Classical spins with Kitaev terms on the NbO net, with J₁ and K₂

The infinite NbO net consists of the integer points (x, y, z) with one or two odd coordinates, with metric R² = x² + y² + z². Each site has a classical unit vector S in three dimensions, and each pair of class 1 has the energy J₁ S·S′ and each pair of class 2 has the energy K₂ S_γS′_γ. For the separation (x, y, z) from S to S′, n is the shortest integer vector along it, and γ is the axis on which n vanishes.

class | R² | example | pairs per site
1 | 1 | (1,0,0) to (1,1,0) | 2
2 | 2 | (1,0,0) to (0,1,0) | 4

Bound the ground-state energy per site, E₀, for (J₁, K₂) = (−2, 3), (3, 1), (5, 1) and (−2, −3).

Decimal bounds are rounded outwards (lower ones down, upper ones up). Gaps come from the printed bounds.

The Luttinger–Tisza method relaxes |S| = 1 on every site to ⟨|S|²⟩ = 1 on average. The energy is then a quadratic form in Fourier modes, so E₀ ≥ min λ(k), where λ is the lowest eigenvalue of Λ = ½ Σ M e^(ik·r), summed over the separations r from one sublattice to another, with M the matrix of a bond S·MS′. Here k·r = ux + vy + wz, and the sublattices are those of (0,0,1), (0,1,0) and (1,0,0). The nonzero upper entries are
Λ(1x,2x) = J₁ cos u + 2K₂ cos v cos w
Λ(1x,3x) = Λ(1z,3z) = J₁ cos v
Λ(1y,2y) = Λ(1z,2z) = J₁ cos u
Λ(1y,3y) = J₁ cos v + 2K₂ cos u cos w
Λ(2x,3x) = Λ(2y,3y) = J₁ cos w
Λ(2z,3z) = J₁ cos w + 2K₂ cos u cos v

Symmetric points of the zone, with some exact eigenvalues, are:
k₁ = (0°, 0°, 0°): −J₁ − 2K₂ (×3), and six more
k₂ = (180°, 0°, 0°): J₁ − 2K₂ (×3), and six more
k₃ = (90°, 90°, 0°): −J₁ (×3), 0 (×3), J₁ (×3)
k₄ = (90°, 90°, 90°): 0 (×9)

For (−2, 3), the largest singular value of M is 2 in class 1 and 3 in class 2, so term by term E₀ ≥ −2·2 − 4·3 = −16.
In floating point, λ = −4, −8, −2, 0 at the symmetric points. The least found is −8, at k₂. A grid of N steps along each reciprocal period misses at most B(2π/N)²/8, where B sums bounds on Λ's second derivatives in those phases. With B = 21/2, the grids N = 8, 64, 8192 (refined only where needed, in interval arithmetic) each have the least λ = −8, and so prove E₀ ≥ −8.81, −8.013, −8.0001, in 0.6 s.
Coplanar spins with periods (2,0,0), (0,2,0), (0,0,2), pointing along [0,−1,−1] at (1,0,0); [−1,0,1] at (0,1,0); [1,1,0] at (0,0,1); [−1,−1,0] at (1,1,0); [1,0,−1] at (1,0,1); [0,1,1] at (0,1,1), have energies per site, coupling by coupling, of (−2, −6) and E = −8. So −8.0001 ≤ E₀ ≤ −8. Relative to the size of the upper bound, the gaps were 100% (terms) and 0.0013% (Luttinger–Tisza, all from the grid and rounding).

For (3, 1), the largest singular value of M is 3 in class 1 and 1 in class 2, so term by term E₀ ≥ −2·3 − 4·1 = −10.
Here λ = −5, −4.7720, −3, 0 at the symmetric points. The least found is −5, at k₁. With B = 6, the grids N = 8, 64, 8192 each have the least λ = −5, and so prove E₀ ≥ −5.47, −5.0073, −5.0001, in 0.7 s.
Coplanar spins with periods (1,1,1), (1,−1,1), (−1,1,1), pointing along [0,−1,1] at (1,0,0); [1,0,−1] at (0,1,0); [−1,1,0] at (0,0,1), have energies (−3, −2) and E = −5. So −5.0001 ≤ E₀ ≤ −5. The gaps were 100% (terms) and 0.0020% (Luttinger–Tisza, all from the grid and rounding).

For (5, 1), the largest singular value of M is 5 in class 1 and 1 in class 2, so term by term E₀ ≥ −2·5 − 4·1 = −14.
Here λ = −7, −8.7284, −5, 0 at the symmetric points. The least found is −8.7284, at k₂. With B = 9, the grids N = 8, 64, 8192 each have the least λ = −8.7284, and so prove E₀ ≥ −9.43, −8.740, −8.7285, in 0.5 s.
Noncoplanar spins, optimized in the 6-site cell with periods (2,0,0), (0,2,0), (0,0,2) (directions not listed), have energies (−9.9360, 1.2076) and E ≤ −8.7284. So −8.7285 ≤ E₀ ≤ −8.7284. The gaps were 60% (terms) and 0.0011% (Luttinger–Tisza, all from the grid and rounding).

For (−2, −3), the largest singular value of M is 2 in class 1 and 3 in class 2, so term by term E₀ ≥ −2·2 − 4·3 = −16.
Here λ = −8.8990, −5.4641, −2, 0 at the symmetric points. The least found is −8.8990, at k₁. With B = 21/2, the grids N = 8, 64, 8192 each have the least λ = −8.89898, and so prove E₀ ≥ −9.71, −8.912, −8.8990, in 0.8 s.
Noncoplanar spins with periods (1,1,1), (1,−1,1), (−1,1,1), pointing along [−303,−674,−674] at (1,0,0); [−674,−303,−674] at (0,1,0); [−674,−674,−303] at (0,0,1), have energies (−3.4496, −5.4493) and E ≤ −8.8989. So −8.8990 ≤ E₀ ≤ −8.8989. The gaps were 80% (terms) and 0.0011% (Luttinger–Tisza, all from the grid and rounding).